Temple's inequality for a quadratic-plus-quartic potential in four dimensions

(a) A particle in four dimensions has H = −∇² + V with V = r⁴/5 + r² (ħ²/2m = 1). E₀ is its lowest energy with angular momentum ℓ = 2. Enclose E₀ from the mean and variance of H in simple states, with a proved bound on the next level.
(b) As in (a), with ℓ = 3.

Bounds are rounded outwards (lower ones down, upper ones up). Gaps and percentages come from the rounded numbers as printed.

(a) Writing ψ = r²Yf(r), with Y a spherical harmonic, makes f a radial function in 8 dimensions, with ∇²f = f″ + 7f′/r and weight r⁷.

Let E₁ be the next level in this sector. The harmonic potential V₀ = 9r²/4 has levels eₙ = (3/2)(4n + 8). Since
  V − V₀ + 2 = r⁴/5 − 5r²/4 + 2 = (1/5)(r² − 25/8)² + 3/64 ≥ 0
min–max gives E₁ ≥ 18 − 2 = 16.

If E₁ ≥ ρ, then (H − E₀)(H − ρ) ≥ 0, so a state of mean energy η < ρ and variance σ² gives Temple's bounds η − σ²/(ρ − η) ≤ E₀ ≤ η. Take ρ = 16.

For f = φ = e^(−3r²/4), (H − 12)f = (r⁴/5 − 5r²/4)φ. Averaging over the normalized φ², ⟨rⁿ⁺²⟩/⟨rⁿ⟩ = (n + 8)/3, so ⟨r²⟩ = 8/3, ⟨r⁴⟩ = 80/9, ⟨r⁶⟩ = 320/9 and ⟨r⁸⟩ = 4480/27. Then
  (f, (H − 12)f) = ⟨r⁴/5 − 5r²/4⟩ = 16/9 − 10/3 = −14/9
  ‖(H − 12)f‖² = ⟨r⁸/25 − r⁶/2 + 25r⁴/16⟩ = 896/135 − 160/9 + 125/9 = 371/135
so η = 12 − 14/9 = 94/9 and σ² = 371/135 − (14/9)² = 133/405. Thus E₀ ≥ 94/9 − (133/405)/(16 − 94/9) = 7789/750 > 10.385.

So 10.385 ≤ E₀ ≤ 10.445, a gap of 0.58% of the height above the bottom of the well. Numerically (uncertified) E₀ ≈ 10.4221. On the same scale the lower bound misses it by 0.36%, and the upper by 0.22%. With the numerical E₁ ≈ 17.20 for ρ, this state would give about 10.3958 (uncertified).

(b) Writing ψ = r³Yf(r), with Y a spherical harmonic, makes f a radial function in 10 dimensions, with ∇²f = f″ + 9f′/r and weight r⁹.

The harmonic potential V₀ = 9r²/4 has levels eₙ = (3/2)(4n + 10). Since
  V − V₀ + 2 = r⁴/5 − 5r²/4 + 2 = (1/5)(r² − 25/8)² + 3/64 ≥ 0
min–max gives E₁ ≥ 21 − 2 = 19.

Take ρ = 19.

For f = φ = e^(−4r²/5), (H − 16)f = (r⁴/5 − 39r²/25)φ. Averaging over the normalized φ², ⟨rⁿ⁺²⟩/⟨rⁿ⟩ = 5(n + 10)/16, so ⟨r²⟩ = 25/8, ⟨r⁴⟩ = 375/32, ⟨r⁶⟩ = 13125/256 and ⟨r⁸⟩ = 65625/256. Then
  (f, (H − 16)f) = ⟨r⁴/5 − 39r²/25⟩ = 75/32 − 39/8 = −81/32
  ‖(H − 16)f‖² = ⟨r⁸/25 − 78r⁶/125 + 1521r⁴/625⟩ = 2625/256 − 4095/128 + 4563/160 = 8679/1280
so η = 16 − 81/32 = 431/32 and σ² = 8679/1280 − (81/32)² = 1911/5120. Thus E₀ ≥ 431/32 − (1911/5120)/(19 − 431/32) = 31627/2360 > 13.401.

So 13.401 ≤ E₀ ≤ 13.469, a gap of 0.51% of the height above the bottom of the well. Numerically (uncertified) E₀ ≈ 13.4426. On the same scale the lower bound misses it by 0.31%, and the upper by 0.20%. With the numerical E₁ ≈ 20.56 for ρ, this state would give about 13.4161 (uncertified).